The transverse-field Ising model on a 10-site fragment of the face-centred cubic lattice, at Γ = 3

With Pauli matrices on 10 sites, H = C − Γ Σ Xᵢ and C = Σ J ZᵢZⱼ over 19 bonds:
J = 2 on 1–3, 1–5, 2–8, 4–8, 6–9
J = −1 on 1–2, 1–4, 2–3, 2–4, 2–7, 3–5, 3–8, 4–5, 4–7, 5–8, 6–7, 7–8, 7–9, 8–10
Bound the lowest energy E₀.

Bounds are rounded outwards (lower ones down, upper ones up), and the values g(b) are rounded down before they are summed. Errors come from the printed bounds.

C is least, −16, in 4 configurations, such as {1,2,4,6,7} down, which frustrates 2–3, 4–5, 7–8, 7–9. So −16 − 10×3 = −46 ≤ E₀ ≤ −30, the energy with every X = 1. Give each site half of its bonds' energy, of size at most ½Σ|J|. Xᵢ anticommutes with that, so E₀ ≥ −√(3² + 0.5²) − 2×√(3² + 1.5²) − 3×√(3² + 2.5²) − 3×√(3² + 3²) − √(3² + 4²) ≥ −39.193.

No off-diagonal element is positive, so E₀ ≥ min Hψ/ψ over configurations, for any ψ > 0 (Barta). Take ψ = r^(C/2) with r = 0.8655. If flipping site i raises C by 2bᵢ, then Hψ/ψ = Σ g(bᵢ) with g(b) = −b/2 − 3×0.8655ᵇ, which is at least −4.945 at b = 8, −4.262 at 6, −3.957 at 5, −3.684 at 4, −3.446 at 3, −3.248 at 2, −3.097 at 1, −3 at 0, −2.967 at −1, −3.005 at −2, −3.128 at −3, −3.347 at −4, −3.678 at −5, −4.138 at −6, −5.528 at −8. The worst configuration at 7 of the 19 values of C:
C | configurations | down spins of the worst | Hψ/ψ
−16 | 4 | {1,2,4,6,7} | 2g(6) + 2g(4) + 3g(3) + 3g(1) ≥ −35.521
−14 | 10 | {1,2,4,6,7,9} | 2g(6) + 2g(4) + 3g(3) + g(1) + 2g(−1) ≥ −35.261
−12 | 12 | {1,2,4} | g(8) + g(6) + 2g(3) + 2g(2) + 2g(1) + 2g(−1) ≥ −34.723
−4 | 114 | {2,4,6,7} | g(6) + g(3) + 2g(2) + 3g(1) + 2g(−1) + g(−6) ≥ −33.567
2 | 144 | {1,2,4,6,8} | g(6) + g(3) + 3g(1) + g(−1) + 2g(−2) + g(−3) + g(−8) ≥ −34.632
8 | 58 | {1,2,4,6,8,9} | g(6) + 2g(1) + g(−1) + 2g(−2) + 2g(−3) + g(−5) + g(−8) ≥ −34.895
20 | 2 | {2,4,6,8,9} | g(−1) + 4g(−3) + 2g(−4) + g(−5) + g(−6) + g(−8) ≥ −35.517
The other 12 values of C give at least −35.254, so Barta's bound is E₀ ≥ −35.521.

The eigenvector certifies −32.93101 ≤ E₀ ≤ −32.93100. It has mean X ≈ 0.89, and weight ≈ 0.057 on the 4 minima of C. Optimized Barta and Rayleigh bounds, with sizes counted after symmetry, and errors from that upper end relative to the 2.931 that it gains below −30:
  log ψ ∝ C (1 parameter): −35.513 (88%) and −32.820 (3.8%)
  a weight per bond (12 parameters): −33.888 (33%) and −32.895 (1.2%)
  + ZᵢZⱼ at distance 2 (21 parameters, 0.1 s): −33.270 (12%) and −32.9278 (0.11%)
  + all ZᵢZⱼ (25 parameters, 0.1 s): −33.211 (9.6%) and −32.9283 (0.092%)
  + any function of each bᵢ (44 parameters, 0.2 s): −33.024 (3.2%) and −32.9303 (0.024%)
Minimizing ⟨H⟩ subject only to ⟨O†O⟩ ≥ 0 needs no enumeration. It gives −33.170 (8.2%; 82 moments) with O spanned by 1 and single Paulis, −33.170 (8.2%; 202 moments) with bond ZZ too and −32.9326 (0.055%; 1198 moments, 1 s) with all bond strings.

The two simple lower bounds at other fields, each retuned, with wC shared out among the sites and the rest bounded by C's minimum:
Γ | w | anticommutation ≥ | r | Barta ≥ | E₀ ≤
0.25 | 0.1 | −17.95 | 0.6 | −16.71 | −16.18
1 | 0.35 | −23.74 | 0.738 | −20.34 | −18.55
10 | 1 | −103.26 | 0.9526 | −101.94 | −100.84